Two electrons in a prolate quantum dot

Two electrons in a trap with frequencies 1.5, 1.5 and 1 have the relative Hamiltonian H = p² + ¼[2.25(x² + y²) + z²] + λ/r on ℝ³, in oscillator units, with λ = 9. E₁ ≤ E₂ ≤ … are its triplet levels that are odd in z, with angular momentum 0 about that axis.

Bounds, including ρ, are rounded outwards (lower ones down, upper ones up). Gaps come from the printed numbers.

At λ = 0, the levels (i + ½) + 1.5(j + 1), with i odd and j = 0, 2, …, begin with 3 at (1, 0), 5 at (3, 0), 6 at (1, 2), 7 at (5, 0), 8 at (3, 2), 9 at (1, 4), 9 at (7, 0), 10 at (5, 2) and 11 at (3, 4). The tangent 9/r ≥ 13.5/2.84 − 4.5r²/2.84³ takes 0.7858 off each squared trap frequency, leaving modes 0.4628 and 1.2100. So E₁ ≥ 6.657 from 4.7535 + 1.5 × 0.4628 + 1 × 1.2100 and E₂ ≥ 7.583 from 4.7535 + 3.5 × 0.4628 + 1 × 1.2100.

Trial functions are rᵏ Y(l, m = 0) exp(−0.3r²), with θ the angle from the z axis and |l| ≤ k ≤ D. H sends rᵏ to [l(l + 1) − k(k + 1)]rᵏ⁻² + λrᵏ⁻¹ + (1.2k + 1.8)rᵏ + (0.2025 − 0.3125 cos²θ)rᵏ⁺², and between l = 1, 3 and 5, cos²θ has diagonal 3/5, 23/45, 59/117 and couplings √(12/175) and √(400/6237).

Levels rise with λ, and if Eₙ₊₁ ≥ ρ, a state with mean η < ρ and variance σ² proves Eₙ ≥ η − σ²/(ρ − η). So start from E₉ ≥ 11, and raise λ while the Ritz value of E₈ (D = 28) stays under that.
λ | Ritz values just below η | η − σ²/(ρ − η) | from here on
2.75 | 8.08, 9.01, 9.97, 10.09 | 10.9095 − (4.0×10⁻¹⁴)/(11 − 10.9095) | E₈ ≥ 10.909
4.75 | 8.01, 8.82, 9.71, 10.65 | 10.8305 − (7.1×10⁻¹⁵)/(10.909 − 10.8305) | E₇ ≥ 10.83
5 | 7.13, 8.11, 8.91, 9.80 | 10.73002 − (2.23×10⁻¹⁴)/(10.83 − 10.73002) | E₆ ≥ 10.73
7.5 | 6.53, 8.08, 9.05, 9.80 | 10.6452 − (8.6×10⁻¹⁷)/(10.73 − 10.6452) | E₅ ≥ 10.645
9 | 7.11, 8.63, 9.59 | 10.3107 − (1.2×10⁻¹⁵)/(10.645 − 10.3107) | E₄ ≥ 10.31

At λ = 9, take ρ = 10.31. On the lowest three Ritz vectors, each negative eigenvalue μ of H − ρ against (H − ρ)² gives one of Lehmann's lower bounds ρ + 1/μ, from E₃ down. E₁'s gap is relative to its Coulomb shift 4.11.
D | functions | E₃ | E₂ | E₁ | σ² for E₁ | gap | time
4 | 6 | [8.64, 9.85] | [7.85, 8.97] | [7.084, 7.146] | 0.12 | 1.5% | 10 ms
6 | 12 | [9.43, 9.62] | [8.569, 8.667] | [7.1118, 7.1154] | 0.010 | 0.088% | 10 ms
8 | 20 | [9.576, 9.592] | [8.6214, 8.6312] | [7.11340, 7.11358] | 0.00055 | 0.0044% | 10 ms
12 | 42 | [9.589880, 9.589908] | [8.628577, 8.628604] | [7.11350750, 7.11350771] | 6.5×10⁻⁷ | 5.1×10⁻⁶% | 20 ms
16 | 72 | [9.589906217, 9.589906247] | [8.628599808, 8.628599837] | [7.113507654, 7.113507655] | 4.1×10⁻¹⁰ | 2.4×10⁻⁸% | 40 ms
For E₁ alone, ρ = 7.583 would have served too. E₁'s trial state has weights 0.8557, 0.1362, 0.0078, 0.0003 in l = 1, 3, 5, 7, and under 0.0001 in each other l.